Weighted clusters for the SU(4) Heisenberg model on the J₁–J₂ body-centred cubic lattice, J = (1, 0.2)

SU(4) spins, each with four colours, sit on the infinite J₁–J₂ body-centred cubic lattice. Its 3D cell has one site (A), and A(1,0,0) is A shifted by (1,0,0) cells. Each cell's seven bonds form two symmetry classes:
class 1, J₁ = 1: A–A(1,0,0), A–A(0,1,0), A–A(0,0,1), A–A(1,1,1) (first neighbours, making a connected net)
class 2, J₂ = 0.2: A–A(1,1,0), A–A(1,0,1), A–A(0,1,1) (second neighbours, making separate nets)
H = Σ J Pᵢⱼ counts each bond once. Pᵢⱼ swaps two sites' colours. Bound the ground-state energy per site, e.

Bounds are rounded outwards (lower ones down, upper ones up), and a tiny safety margin can shift even round values. Gaps and percentages come from the printed numbers.

Let p₁, p₂ be the means of ⟨P⟩ over each class. Then e = 4p₁ + 0.6 p₂. The contents of Young diagrams with at most four rows show 8p₁ ≥ −3 on an eight-arm star and 8p₁ + 6p₂ ≥ −3 on a 14-arm star. Multiplying by 0.4 and 0.1 and summing gives e ≥ −1.5000.

Any state bounds e from above. These repeat a unit along the given cell vectors, perhaps with commuting or disjoint gates on top, so that interval arithmetic can evaluate them on the infinite lattice.
optimized unit | repeated by | e ≤
four unentangled spins | (1,1,2) (1,−1,0) (0,1,−1) | 10⁻⁶
one 8-site cluster | (2,0,0) (1,2,0) (1,1,2) | −0.3136
two 8-site clusters joined by eight 2-site gates | (2,2,0) (2,0,2) (0,2,2) | −0.3723

For Anderson's cluster bound, spread one cell's total couplings, 4 for p₁ and 0.6 for p₂, over the matching terms in a cluster, to make an operator W. Averaged over its symmetry copies, ⟨W⟩ = e in the ground state, so e ≥ λ for its lowest eigenvalue λ. The weights can be tuned, and other terms added with weights that cancel over equivalent places, since neither changes that average. These are five of 38 clusters tried with tuned weights, each the best trade-off of bound and simplicity in its size range, except IV, picked as a weaker contrast:
I, a triangle with two of its 25 neighbours: A, A(1,0,0), A(0,0,−1), A(1,1,0), A(0,−1,−1)
II, a class-2 square with two of its 34 neighbours: A, A(1,1,0), A(1,0,−1), A(0,−1,−1), A(1,0,0), A(0,0,−1)
III, a class-1 bond with six of its 20 neighbours: A, A(1,0,0), A(0,−1,0), A(0,0,−1), A(1,1,1), A(0,1,0), A(0,0,1), A(−1,−1,−1)
IV, a class-2 square with two of its 34 neighbours and two further sites: A, A(1,1,0), A(1,0,−1), A(0,−1,−1), A(1,0,0), A(0,0,−1), A(2,0,1), A(−1,0,−2)
V, A with eight of its 14 neighbours: A, A(1,0,0), A(−1,0,0), A(0,1,0), A(0,−1,0), A(0,0,1), A(0,0,−1), A(1,1,1), A(−1,−1,−1)

The table has certified lower bounds on e, with the number of free weights in brackets. The gap is from a row's best bound to the best trial state's energy, relative to 1.5223, that state's depth below the infinite-temperature energy 1.15.
cluster | sites | bonds by class | equal weights | tuned weights | added pair terms | added three-site terms | gap | seconds
I | 5 | 6+3 | −3.0667 | −2.7072 (2) | none free | −2.7072 (4) | 153% | 0.2
II | 6 | 8+5 | −2.3601 | −2.3001 (1) | none free | −2.3001 (2) | 127% | 0.3
III | 8 | 7+9 | −2.0027 | −1.9771 (3) | −1.9633 (5) | −1.9189 (15) | 102% | 1
IV | 8 | 8+7 | −2.3199 | −2.3001 (2) | none free | −2.3001 (3) | 127% | 0.4
V | 9 | 8+12 | −1.7450 | none free | none free | not run | 90% | 0.2

Number the sites of V from 1 to 9. Equal weights put 0.5 for p₁ on 1–2, 1–3, 1–4, 1–5, 1–6, 1–7, 1–8, 1–9; 0.05 for p₂ on 2–5, 2–7, 2–8, 3–4, 3–6, 3–9, 4–7, 4–8, 5–6, 5–9, 6–8, 7–9. For the Young diagrams [3,3,2,1], [4,2,2,1], [4,3,1,1], [5,2,1,1], [6,1,1,1], W's lowest levels are −1.7449, −1.7056, −1.6982, −1.5888, −1.4000, and no other sector goes below the least of them. Interval Cholesky factorization proves W ≥ −1.7450, so e ≥ −1.7450.

No cluster here improves on the −1.5000 worked out above. So −1.5000 ≤ e ≤ −0.3723, which is 0.3723 to 1.5000 below the unentangled state's 0.
uncertified mean | optimum of cluster V | best trial state | difference × coefficient in e
p₁ | −0.3750 | −0.0904 | 1.1384
p₂ | −0.4083 | −0.0176 | 0.2344
The last column adds up to 1.3728, which differs from cluster V's gap of 1.3727 owing to rounding.

Retuning cluster III, without added terms, at other values of J₂ gives these bounds, beside its uncertified means:
J₂ | e ≥ | p₁ | p₂
−0.4 | −2.4429 | −0.41 | 0.66
−0.2 | −2.0650 | −0.43 | 0.60
0 | −1.7143 | −0.43 | 0.12
0.4 | −2.2432 | −0.43 | −0.45
0.6 | −2.5119 | −0.43 | −0.45
1 | −3.0836 | −0.39 | −0.51